Building Bazley's bound for ¹Σg⁺, ³Σu⁺ and ¹Σu⁺ in H₅³⁺ (line, R = 3 bohr)

Two electrons move in the continuum around fixed nuclei: H(1), H(2), H(3), H(4) and H(5) lie on a line in that order, with spacing R, where R = 3. In atomic units Ĥ = h₁ + h₂ + 1/r₁₂, with h = −∇²/2 − 1/r_H(1) − 1/r_H(2) − 1/r_H(3) − 1/r_H(4) − 1/r_H(5). Energies omit the nuclear repulsion, 4·1/3 + 3·1/6 + 2·1/9 + 1/12 ≈ 2.139. The point group is D∞h, of whose rotations about the z axis only multiples of 45° are used to sort the states. In each of the sectors ¹Σg⁺ (totally symmetric), ³Σu⁺ (transforming like z) and ¹Σu⁺, the levels are E₀ ≤ E₁ ≤ …, with each multiplet counted once. Which configurations carry the lower bound on E₀?

Bounds are rounded outwards (lower ones down, upper ones up), and M's diagonal is rounded up with a margin. Gaps and percentages come from the printed numbers.

The states of h below −0.533 are counted by the eigenvalues above 1 of its Birman–Schwinger kernel. Expanding that in 1425 Sturmians, with a bound on the rest, shows that eigenvalue number 26 is at most 0.998, so there are only 25: 6×σg + 5×σu + 3×πu + 2×πg + δg + δu. Gaussian orbitals |i⟩ approximate those, and 2×σg + πu + πg + 2×σu more, marked °, allow for correlation. Bounds on their residuals prove h ≥ Σ eᵢ|i⟩⟨i| − 0.533(1 − P), where P projects on all 33. These are the main ones used below, with their radius about the centre of charge, their mean inverse distance from each kind of centre (which shows where they sit) and their e:

orbital | √⟨r²⟩ | ⟨1/r_H(1)⟩ | ⟨1/r_H(2)⟩ | ⟨1/r_H(3)⟩ | e
1σg | 2.34 | 0.19 | 0.44 | 0.78 | −1.5603
1σu | 3.60 | 0.25 | 0.59 | 0.33 | −1.4465
2σg | 3.85 | 0.29 | 0.44 | 0.56 | −1.3344
2σu | 5.63 | 0.52 | 0.28 | 0.22 | −1.1561
3σg | 5.4 | 0.49 | 0.35 | 0.30 | −1.1103
1πu | 3.4 | 0.17 | 0.29 | 0.38 | −0.9489
1πg | 4.5 | 0.20 | 0.29 | 0.26 | −0.8407
4σg | 4.2 | 0.16 | 0.25 | 0.34 | −0.8011
3σu | 4.3 | 0.23 | 0.36 | 0.36 | −0.7381
4σu | 5.4 | 0.22 | 0.25 | 0.24 | −0.6940
7σg° | 4.3 | 0.20 | 0.42 | 0.56 | −0.4899
6σu° | 5.9 | 0.34 | 0.26 | 0.28 | −0.3500

Without repulsion a configuration has its bare energy, the sum of its e. A state with an electron outside P is only known to lie above −1.5603 − 0.533 = −2.0933, a ceiling on every bound from these orbitals. Bazley's projection restores part of the repulsion: by Cauchy–Schwarz, 1/r₁₂ is at least the operator that is (Q r₁₂ Q)⁻¹ on a set Q of configurations and 0 elsewhere, so that replacement lowers every level. A bound is set either by an eigenvalue of the matrix inside Q or by something left outside. Q starts from the lowest configuration. Each later step adds the lowest one outside if that holds the bound down, and otherwise the one that gains most at that step. The first few give a certificate: with their bare energies D on a diagonal and a rounded matrix M ≥ Q r₁₂ Q, completing squares in D + M⁻¹ − x leaves as many negative ones as there are eigenvalues below x. That is done with the exact M⁻¹ and shown rounded, without terms under 0.0005, and rounding M and x can leave it a little below the table's row for the same configurations. The conclusions use each table's last row, and not these short certificates.

¹Σg⁺ has 8·9/2 (σg⊗σg) + 7·8/2 (σu⊗σu) + 4·5/2 (πu⊗πu) + 3·4/2 (πg⊗πg) + 1·2/2 (δg⊗δg) + 1·2/2 (δu⊗δu) = 82 configurations. From above, 256 correlated Gaussians give −2.7992, which leaves 0.3214 to recover from bare (1σg)².

added to Q | its bare energy | bound set by | E₀ ≥ | recovered
(1σg)² | −1.5603 − 1.5603 = −3.1206 | 1σg 2σg | −2.8947 | 70.3%
1σg 2σg | −1.5603 − 1.3344 = −2.8947 | (1σu)² | −2.8930 | 70.8%
(1σu)² | −1.4465 − 1.4465 = −2.8930 | Q's matrix | −2.8108 | 96.4%
1σg 4σg | −1.5603 − 0.8011 = −2.3614 | Q's matrix | −2.8097 | 96.7%
(1πu)² | −0.9489 − 0.9489 = −1.8978 | Q's matrix | −2.8091 | 96.9%
1σg 7σg° | −1.5603 − 0.4899 = −2.0502 | Q's matrix | −2.8087 | 97.0%
1σg 3σg | −1.5603 − 1.1103 = −2.6706 | Q's matrix | −2.8084 | 97.1%
all 82 |  | Q's matrix | −2.8075 | 97.4%

For the first four, with x = −2.811:

rows of M | rows of M⁻¹, to four decimals | diagonal of D + M⁻¹ − x
2.94  −0.99  0.96  −0.38 | 0.3902  0.0797  −0.0569  0.0355 | 0.0806
−0.99  3.73  −1.61  −0.08 | 0.0797  0.3350  0.1054  0.0106 | 0.2513
0.96  −1.61  4.38  0.09 | −0.0569  0.1054  0.2797  −0.0085 | 0.1977
−0.38  −0.08  0.09  4.50 | 0.0355  0.0106  −0.0085  0.2256 | 0.6752

The quadratic form is about 0.675(v₄ + 0.053v₁ + 0.016v₂ − 0.013v₃)² + 0.251(v₂ + 0.315v₁ + 0.420v₃)² + 0.153(v₃ − 0.586v₁)² + 0.0011v₁². Outside Q nothing is below 1σg 3σg at −2.6706, so E₀ ≥ −2.811, against the table's −2.8097. Ignoring everything outside Q, (1σg)² alone, with its own ⟨r₁₂⟩, would give the false −3.1206 + 1/2.928 ≈ −2.779. Using only M's diagonal would give −2.780, which is 0.0192 above the upper bound.

³Σu⁺ has 8·7 (σg⊗σu) + 4·3 (πu⊗πg) + 1·1 (δg⊗δu) = 69 configurations. From above, 256 correlated Gaussians give −2.7884, which leaves 0.2184 to recover from bare 1σg 1σu.

added to Q | its bare energy | bound set by | E₀ ≥ | recovered
1σg 1σu | −1.5603 − 1.4465 = −3.0068 | Q's matrix | −2.7997 | 94.8%
1σu 2σg | −1.4465 − 1.3344 = −2.7809 | Q's matrix | −2.7982 | 95.5%
1σg 2σu | −1.5603 − 1.1561 = −2.7164 | Q's matrix | −2.7970 | 96.1%
1σg 4σu | −1.5603 − 0.6940 = −2.2543 | Q's matrix | −2.7967 | 96.2%
2σg 2σu | −1.3344 − 1.1561 = −2.4905 | Q's matrix | −2.7964 | 96.3%
1πu 1πg | −0.9489 − 0.8407 = −1.7896 | Q's matrix | −2.7962 | 96.4%
2σg 3σu | −1.3344 − 0.7381 = −2.0725 | Q's matrix | −2.7961 | 96.5%
all 69 |  | Q's matrix | −2.7950 | 97.0%

For the first three, with x = −2.798:

rows of M | rows of M⁻¹, to four decimals | diagonal of D + M⁻¹ − x
4.84  −1.51  −0.74 | 0.2274  0.0549  0.0238 | 0.0186
−1.51  6.00  0.59 | 0.0549  0.1816  −0.0117 | 0.1987
−0.74  0.59  5.71 | 0.0238  −0.0117  0.1794 | 0.2610

The quadratic form is about 0.261(v₃ + 0.091v₁ − 0.045v₂)² + 0.198(v₂ + 0.282v₁)² + 0.0006v₁². Outside Q nothing is below 1σu 3σg at −2.5568, so E₀ ≥ −2.798, against the table's −2.7970.

¹Σu⁺ has 8·7 (σg⊗σu) + 4·3 (πu⊗πg) + 1·1 (δg⊗δu) = 69 configurations. From above, 256 correlated Gaussians give −2.6628, which leaves 0.3440 to recover from bare 1σg 1σu.

added to Q | its bare energy | bound set by | E₀ ≥ | recovered
1σg 1σu | −1.5603 − 1.4465 = −3.0068 | 1σu 2σg | −2.7809 | 65.7%
1σu 2σg | −1.4465 − 1.3344 = −2.7809 | 1σg 2σu | −2.7164 | 84.4%
1σg 2σu | −1.5603 − 1.1561 = −2.7164 | Q's matrix | −2.6790 | 95.3%
1σg 4σu | −1.5603 − 0.6940 = −2.2543 | Q's matrix | −2.6779 | 95.6%
1σu 4σg | −1.4465 − 0.8011 = −2.2476 | Q's matrix | −2.6769 | 95.9%
1πu 1πg | −0.9489 − 0.8407 = −1.7896 | Q's matrix | −2.6761 | 96.1%
1σg 6σu° | −1.5603 − 0.3500 = −1.9103 | Q's matrix | −2.6754 | 96.3%
all 69 |  | Q's matrix | −2.6733 | 96.9%

For the first four, with x = −2.68:

rows of M | rows of M⁻¹, to four decimals | diagonal of D + M⁻¹ − x
2.92  −0.77  −0.96  −0.35 | 0.3847  0.0771  0.0564  0.0279 | 0.0579
−0.77  3.15  0.87  0.15 | 0.0771  0.3482  −0.0416  −0.0085 | 0.2473
−0.96  0.87  5.61  −0.51 | 0.0564  −0.0416  0.1965  0.0232 | 0.1601
−0.35  0.15  −0.51  5.45 | 0.0279  −0.0085  0.0232  0.1877 | 0.6134

The quadratic form is about 0.613(v₄ + 0.045v₁ − 0.014v₂ + 0.038v₃)² + 0.247(v₂ + 0.314v₁ − 0.167v₃)² + 0.152(v₃ + 0.448v₁)² + 0.0017v₁². Outside Q nothing is below 1σu 3σg at −2.5568, so E₀ ≥ −2.68, against the table's −2.6779.

Taking out of the full Q every configuration with an orbital of one symmetry lowers the bounds by:

orbitals | ¹Σg⁺ | ³Σu⁺ | ¹Σu⁺
σg | 0.3131 (to bare (1σg)²) | 0.2118 (to bare 1σg 1σu) | 0.3335 (to bare 1σg 1σu)
σu | 0.0855 (to bare (1σu)²) | 0.2118 (to bare 1σg 1σu) | 0.3335 (to bare 1σg 1σu)
πu | 0.0009 | 0.0004 | 0.0015
πg | 0.0001 | 0.0004 | 0.0015
δg | under 0.0001 | under 0.0001 | under 0.0001
δu | under 0.0001 | under 0.0001 | under 0.0001

The full bounds took 33 s. In the vector that attains each (uncertified), the slack comes from the projected repulsion and from replacing h by e. Those two parts reach from the unrounded bound up to that vector's own true energy, and so need not add up to the gap to the Gaussians' upper bound. That gap is also given relative to the ionization energy (the ion's ground energy, from a separate trial function, less this level's upper bound: −1.556 + 2.799 = 1.243 for ¹Σg⁺, −1.556 + 2.788 = 1.232 for ³Σu⁺, −1.556 + 2.662 = 1.106 for ¹Σu⁺).

sector | leading weights | true − projected repulsion | ⟨h₁ + h₂⟩ − bare | gap
¹Σg⁺ | (1σg)² 0.582, (1σu)² 0.220, 1σg 2σg 0.194 | 0.2205 − 0.2171 = 0.0034 | 0.0061 | 0.0083 (0.67%)
³Σu⁺ | 1σg 1σu 0.902, 1σu 2σg 0.084, 1σg 2σu 0.011 | 0.1893 − 0.1885 = 0.0008 | 0.0059 | 0.0066 (0.54%)
¹Σu⁺ | 1σg 1σu 0.700, 1σg 2σu 0.176, 1σu 2σg 0.119 | 0.2577 − 0.2523 = 0.0054 | 0.0070 | 0.0105 (0.95%)